Certified correlations of the spin-(5/2, ½) Heisenberg comb

Each cell n ∈ ℤ has spins aₙ and bₙ of lengths 5/2 and ½ (ħ = 1), and

H = Σₙ [aₙ·aₙ₊₁ + 2 aₙ·bₙ].

Bound the mean of O = aₙ·aₙ₊₁, averaged over n, in every ground state, and then other correlations.

Bounds are rounded outwards (lower ones down, upper ones up). Widths come from the printed bounds.

The spectrum of O runs from −8.75 to 6.25. A matrix-product state of bond dimension χ = 48 has energy at most U = −10.2032 per cell. A ground state of H is a trial state for H + tΣₙO, so if that operator's energy is at least L(t), then t⟨O⟩ ≥ L(t) − U.

For t = 2, that operator is the sum of the translates of

K = 1.5 a₁·a₂ + 1.5 a₂·a₃ + 0.25 a₁·b₁ + 1.75 a₂·b₂.

The lowest sectors of K begin at −21.337 for total spin 3/2, −25.130 for 5/2 and −24.476 for 7/2. So ⟨O⟩ ≥ (−25.130 + 10.2032)/2 ≥ −7.464.

For t = −1, take

K = 2 a₁·b₁.

The cluster also holds a₂, which this operator leaves free but the sectors count. For total spin ½, with a₁ + b₁ of length 2 or 3, the matrix is [[−7/2, 0], [0, 5/2]]. The lowest sectors of K begin at −3.5 for total spin ½, −3.5 for 3/2, −3.5 for 5/2, −3.5 for 7/2 and −3.5 for 9/2. So ⟨O⟩ ≤ (−3.5 + 10.2032)/(−1) ≤ −6.703.

Averaged over translations, any state's density matrix on the consecutive sites b₁, a₂, b₂, a₃, b₃, a₄, b₄ (written b₁…b₄) has equal marginals on its first and last five spins. Minimizing the energy over all such matrices, at round values of t picked with hindsight from the optimization below, gives:

t | L(t) | ⟨O⟩
−2 | −9.372 | ≤ −0.415
−1 | −3.501 | ≤ −6.702
−0.5 | −6.965 | ≤ −6.476
2 | −24.944 | ≥ −7.371
5 | −46.943 | ≥ −7.348
10 | −83.921 | ≥ −7.372

With t optimized for each side, and shown rounded, the interval closes as follows. Each row rests on separate certificates, which are not printed. Widths are fractions of the operator's spectral range.

best cluster tried of each length, by L(0) | L(0) | best t (lower, upper) | ⟨O⟩ | width | time
a₁b₁a₂ | −11.709 | 10.5, −1.0 | −8.686 to −6.703 | 13% | 0.07 s
a₁…b₂ | −11.709 | 10.5, −1.0 | −8.686 to −6.703 | 13% | 0.1 s
a₁…a₃ | −10.554 | 5.5, −1.0 | −7.421 to −6.703 | 4.8% | 0.3 s
b₁…a₄ | −10.530 | 4.3, −1.0 | −7.352 to −6.703 | 4.3% | 0.5 s
b₁…b₄ | −10.503 | 3.88, −1.0 | −7.346 to −6.703 | 4.3% | 1 s

Without any U, b₁…b₄ allows −7.501 to 6.25; with U = −8.74999 (χ = 1), −7.480 to −5.249; with U = −9.848 (χ = 2), −7.407 to −6.347; with U = −10.121 (χ = 4), −7.365 to −6.620.

The same method bounds other means. The last two columns, from the density matrix that gives L(0) and from the trial state, are uncertified.

operator | spectral range | proved on b₁…b₄ | width | at L(0) | trial state
aₙ·aₙ₊₁ | 15 | −7.346 to −6.703 | 4.3% | −7.123 | −6.855
aₙ·bₙ | 3 | −1.75 to −1.428 | 11% | −1.690 | −1.674
bₙ·aₙ₊₁ | 3 | 0.891 to 1.25 | 12% | 1.164 | 1.135
bₙ·bₙ₊₁ | 1 | −0.363 to −0.049 | 31% | −0.223 | −0.214
bₙ·aₙ₊₂ | 3 | −1.506 to −0.636 | 29% | −1.143 | −1.001
aₙ·aₙ₊₂ | 15 | 4.706 to 6.25 | 10% | 6.001 | 5.324
bₙ·bₙ₊₂ | 1 | 0.054 to 0.25 | 20% | 0.202 | 0.182
bₙ·aₙ₊₃ | 3 | 0.504 to 1.25 | 25% | 1.164 | 0.883

These averages over n have consequences. The spins aₙ and aₙ₊₁ are entangled for at least some n, as −6.703 < −6.25, the limit for separable states. The spins aₙ and bₙ are entangled for at least some n, as −1.428 < −1.25.